Stacking of close-packed layers, with J₁, J₂, J₃, J₅ and K

An infinite stack of close-packed layers has each layer in position A, B or C, unlike the one below. Let σᵢ = +1 if the step to layer i is A→B, B→C or C→A, and −1 otherwise. The energy is the sum over i of w = −J₁σᵢ₋₁σᵢ − J₂σᵢ₋₂σᵢ − J₃σᵢ₋₃σᵢ − J₅σᵢ₋₅σᵢ − Kσᵢ₋₄σᵢ₋₃σᵢ₋₁σᵢ. Bound the least energy per layer, E₀, over all sequences, for (J₁, J₂, J₃, J₅, K) = (−2, 1, −2, 1, −2), (3, 5, −4, −1, −4) and (−1, 3, −4, 6, 2).

Call a layer h if its two neighbours have the same position, and c otherwise. Then σ changes sign exactly at the h layers, so the letters fix every term. A sequence is a walk v → v′ on 16 states, the last four symbols, and w(x) is the cost of appending x. For any function u, u(v′) − u(v) telescopes, so E₀ ≥ min [w + u(v′) − u(v)] over all steps. Any cycle's mean cost is an upper bound, and the best u reaches the minimum mean cycle.

For (−2, 1, −2, 1, −2), no step is cheaper than appending h to hchh, so E₀ ≥ −2 − 1 − 2 − 1 − 2 = −8. Let fₖ(v) = min [w + fₖ₋₁(v′)], with f₀ = 0, be the least cost of k steps from v.

v | w(c) | w(h) | f₁ | f₂ | f₃ | f₄ | f₅ | f₆
cccc | 4 | −4 | −4 | −8 | −14 | −18 | −20 | −22
ccch | 4 | −4 | −4 | −10 | −14 | −16 | −18 | −20
cchc | 2 | −2 | −2 | −4 | −8 | −12 | −14 | −16
cchh | 6 | −6 | −6 | −10 | −12 | −14 | −16 | −18
chcc | 2 | −2 | −2 | −4 | −10 | −14 | −18 | −20
chch | −2 | 2 | −2 | −6 | −10 | −12 | −14 | −16
chhc | −4 | 4 | −4 | −4 | −10 | −14 | −20 | −24
chhh | 4 | −4 | −4 | −6 | −8 | −10 | −12 | −14
hccc | 6 | −6 | −6 | −10 | −16 | −20 | −22 | −24
hcch | 2 | −2 | −2 | −8 | −12 | −14 | −16 | −18
hchc | 0 | 0 | 0 | −2 | −6 | −10 | −14 | −18
hchh | 8 | −8 | −8 | −12 | −14 | −16 | −18 | −20
hhcc | 0 | 0 | 0 | −6 | −10 | −16 | −20 | −22
hhch | 0 | 0 | 0 | −8 | −12 | −14 | −16 | −18
hhhc | −2 | 2 | −2 | −2 | −8 | −12 | −18 | −22
hhhh | 2 | −2 | −2 | −4 | −6 | −8 | −10 | −16

Cutting the walk into free pieces of k steps gives E₀ ≥ min fₖ/k = −8, −6, −16/3, −5, −22/5, −4. Karp's algorithm finds the cycle (ccchhhh) = 7H, which gives E₀ ≤ −20/7, leaving gaps of 75%, 46%, 36%, 31%, 23%, 17%. Gaps are relative to the full range of the energy per layer, from the minimum to the maximum mean cycle, 48/7. Take u = min [fₖ + (20/7)k] over k = 0 to 6. Then no excess Δ = w + u(v′) − u(v) + 20/7 is negative:

v | u | Δ(c) | Δ(h)
cccc | −46/7 | 48/7 | 0
ccch | −38/7 | 82/7 | 0
cchc | −4/7 | 12/7 | 0
cchh | −30/7 | 44/7 | 0
chcc | −26/7 | 0 | 8/7
chch | −10/7 | 10/7 | 0
chhc | −48/7 | 0 | 72/7
chhh | −8/7 | 22/7 | 0
hccc | −60/7 | 76/7 | 0
hcch | −24/7 | 54/7 | 0
hchc | −6/7 | 0 | 16/7
hchh | −44/7 | 72/7 | 0
hhcc | −40/7 | 0 | 36/7
hhch | −24/7 | 38/7 | 0
hhhc | −34/7 | 0 | 44/7
hhhh | 0 | 0 | 6/7

Δ vanishes along hhhh → hhhc → hhcc → hccc → ccch → cchh → chhh → hhhh, which repeats (ccchhhh), the polytype 7H with layers ABCABAB, so E₀ = (J₁ − 3J₂ + J₃ − 3J₅ + 5K)/7 = −20/7. No other cycle ties. A cheapest fault, …(ccchhhh) h (ccchhhh)…, pays 6/7 on hhhh → hhhh. Now vary J₃ alone. As E₀ is concave, certificates at the crossings and limits (not shown) prove the whole table.

a ground state | E₀ | range
(h) = 2H | J₃ | J₃ ≤ −3
(ccchhhh) = 7H | (J₃ − 18)/7 | −3 ≤ J₃ ≤ 5/3
(chhh) = 8H | (−3 − J₃)/2 | 5/3 ≤ J₃ ≤ 7
(c) = 3C | 2 − J₃ | J₃ ≥ 7

For (3, 5, −4, −1, −4), no step is cheaper than appending c to hhhc, so E₀ ≥ −3 − 5 − 4 − 1 − 4 = −17.

v | w(c) | w(h) | f₁ | f₂ | f₃ | f₄ | f₅ | f₆
cccc | 1 | −1 | −1 | −2 | −13 | −18 | −29 | −36
ccch | 1 | −1 | −1 | −12 | −17 | −28 | −35 | −36
cchc | −9 | 9 | −9 | −18 | −19 | −20 | −29 | −34
cchh | 11 | −11 | −11 | −12 | −27 | −34 | −35 | −36
chcc | −9 | 9 | −9 | −10 | −11 | −20 | −25 | −36
chch | −5 | 5 | −5 | −12 | −21 | −22 | −27 | −32
chhc | −15 | 15 | −15 | −22 | −23 | −24 | −33 | −38
chhh | 1 | −1 | −1 | −16 | −23 | −24 | −25 | −34
hccc | −1 | 1 | −1 | −2 | −11 | −16 | −27 | −34
hcch | 3 | −3 | −3 | −14 | −15 | −30 | −37 | −38
hchc | −7 | 7 | −7 | −16 | −17 | −18 | −27 | −32
hchh | 9 | −9 | −9 | −10 | −25 | −32 | −33 | −34
hhcc | −7 | 7 | −7 | −8 | −9 | −18 | −23 | −34
hhch | −7 | 7 | −7 | −14 | −23 | −24 | −25 | −34
hhhc | −17 | 17 | −17 | −24 | −25 | −26 | −35 | −40
hhhh | 3 | −3 | −3 | −14 | −21 | −24 | −27 | −32

So E₀ ≥ min fₖ/k = −17, −12, −9, −17/2, −37/5, −20/3. Karp's algorithm finds the cycle (ccchhh) = 12H, which gives E₀ ≤ −17/3, leaving gaps of 71%, 40%, 21%, 18%, 11%, 6.3%. Gaps are relative to the full range, 16. Take u = min [fₖ + (17/3)k] over k = 0 to 6. Then no excess Δ = w + u(v′) − u(v) + 17/3 is negative:

v | u | Δ(c) | Δ(h)
cccc | −2 | 20/3 | 0
ccch | −20/3 | 20/3 | 0
cchc | −20/3 | 0 | 52/3
cchh | −34/3 | 52/3 | 0
chcc | −10/3 | 0 | 28/3
chch | −4 | 0 | 16/3
chhc | −32/3 | 0 | 76/3
chhh | −6 | 0 | 20/3
hccc | 0 | 8/3 | 0
hcch | −26/3 | 32/3 | 0
hchc | −14/3 | 0 | 40/3
hchh | −28/3 | 40/3 | 0
hhcc | −4/3 | 0 | 16/3
hhch | −6 | 0 | 28/3
hhhc | −38/3 | 0 | 88/3
hhhh | −4 | 0 | 8/3

Δ vanishes along chhh → hhhc → hhcc → hccc → ccch → cchh → chhh, which repeats (ccchhh), the polytype 12H with layers ABCABABACBAB, so E₀ = (3K − J₂)/3 = −17/3. No other cycle ties. A cheapest fault, …(ccchhh) cccchhh (ccchhh)…, pays 8/3 on hccc → cccc. Now vary J₅ alone.

a ground state | E₀ | range
(cchhh) = 10H | (5J₅ − 18)/5 | J₅ ≤ −11/5
(cccchhh) = 14H | (3J₅ − 34)/7 | −11/5 ≤ J₅ ≤ −17/9
(ccchhh) = 12H | −17/3 | −17/9 ≤ J₅ ≤ 11/9
(ccchhhh) = 7H | (−36 − 3J₅)/7 | 11/9 ≤ J₅ ≤ 17/5
(ccchh) = 5H | (−16 − 5J₅)/5 | J₅ ≥ 17/5

For (−1, 3, −4, 6, 2), no step is cheaper than appending h to chhh, so E₀ ≥ −1 − 3 − 4 − 6 − 2 = −16.

v | w(c) | w(h) | f₁ | f₂ | f₃ | f₄
cccc | −6 | 6 | −6 | −12 | −18 | −24
ccch | 4 | −4 | −4 | −4 | −20 | −24
cchc | −2 | 2 | −2 | −12 | −20 | −26
cchh | 0 | 0 | 0 | −16 | −20 | −24
chcc | 10 | −10 | −10 | −18 | −20 | −30
chch | −4 | 4 | −4 | −18 | −28 | −36
chhc | −10 | 10 | −10 | −12 | −18 | −26
chhh | 16 | −16 | −16 | −20 | −24 | −28
hccc | 6 | −6 | −6 | −10 | −10 | −26
hcch | −8 | 8 | −8 | −10 | −20 | −28
hchc | −14 | 14 | −14 | −24 | −32 | −34
hchh | 12 | −12 | −12 | −28 | −32 | −36
hhcc | −2 | 2 | −2 | −8 | −12 | −18
hhch | 8 | −8 | −8 | −20 | −36 | −40
hhhc | 2 | −2 | −2 | −10 | −22 | −38
hhhh | 4 | −4 | −4 | −8 | −12 | −18

So E₀ ≥ min fₖ/k = −16, −14, −12, −10. Karp's algorithm finds the cycle (cchch) = 15R, which gives E₀ ≤ −34/5, leaving gaps of 56%, 44%, 32%, 20%. Gaps are relative to the full range, 82/5. Take u = min [fₖ + (34/5)k] over k = 0 to 4. Then no excess Δ = w + u(v′) − u(v) + 34/5 is negative:

v | u | Δ(c) | Δ(h)
cccc | 0 | 4/5 | 64/5
ccch | 0 | 54/5 | 2/5
cchc | 0 | 2/5 | 0
cchh | −12/5 | 6 | 0
chcc | −22/5 | 106/5 | 0
chch | −44/5 | 0 | 26/5
chhc | −16/5 | 0 | 22/5
chhh | −46/5 | 106/5 | 0
hccc | 0 | 64/5 | 4/5
hcch | −6/5 | 0 | 68/5
hchc | −58/5 | 0 | 118/5
hchh | −72/5 | 30 | 0
hhcc | 0 | 24/5 | 38/5
hhch | −78/5 | 94/5 | 0
hhhc | −54/5 | 98/5 | 0
hhhh | 0 | 0 | 14/5

Δ vanishes along chch → hchc → chcc → hcch → cchc → chch, which repeats (cchch), the polytype 15R with layers ABCACBCABACABCB, so E₀ = (3J₂ + 3J₃ − J₁ − 5J₅ − K)/5 = −34/5. The only other such cycle, (chhhh) = 15R, shares no state with it, so there is no residual entropy. Now vary K alone.

a ground state | E₀ | range
(ccchhh) = 12H | K − 1 | K ≤ −25/2
(ccchhhh) = 7H | (5K − 32)/7 | −25/2 ≤ K ≤ −9
(ccchh) = 5H | (3K − 28)/5 | −9 ≤ K ≤ −1
(cchch) = 15R | (−32 − K)/5 | −1 ≤ K ≤ 13/6
(cch) = 6H | (−14 − 3K)/3 | K ≥ 13/6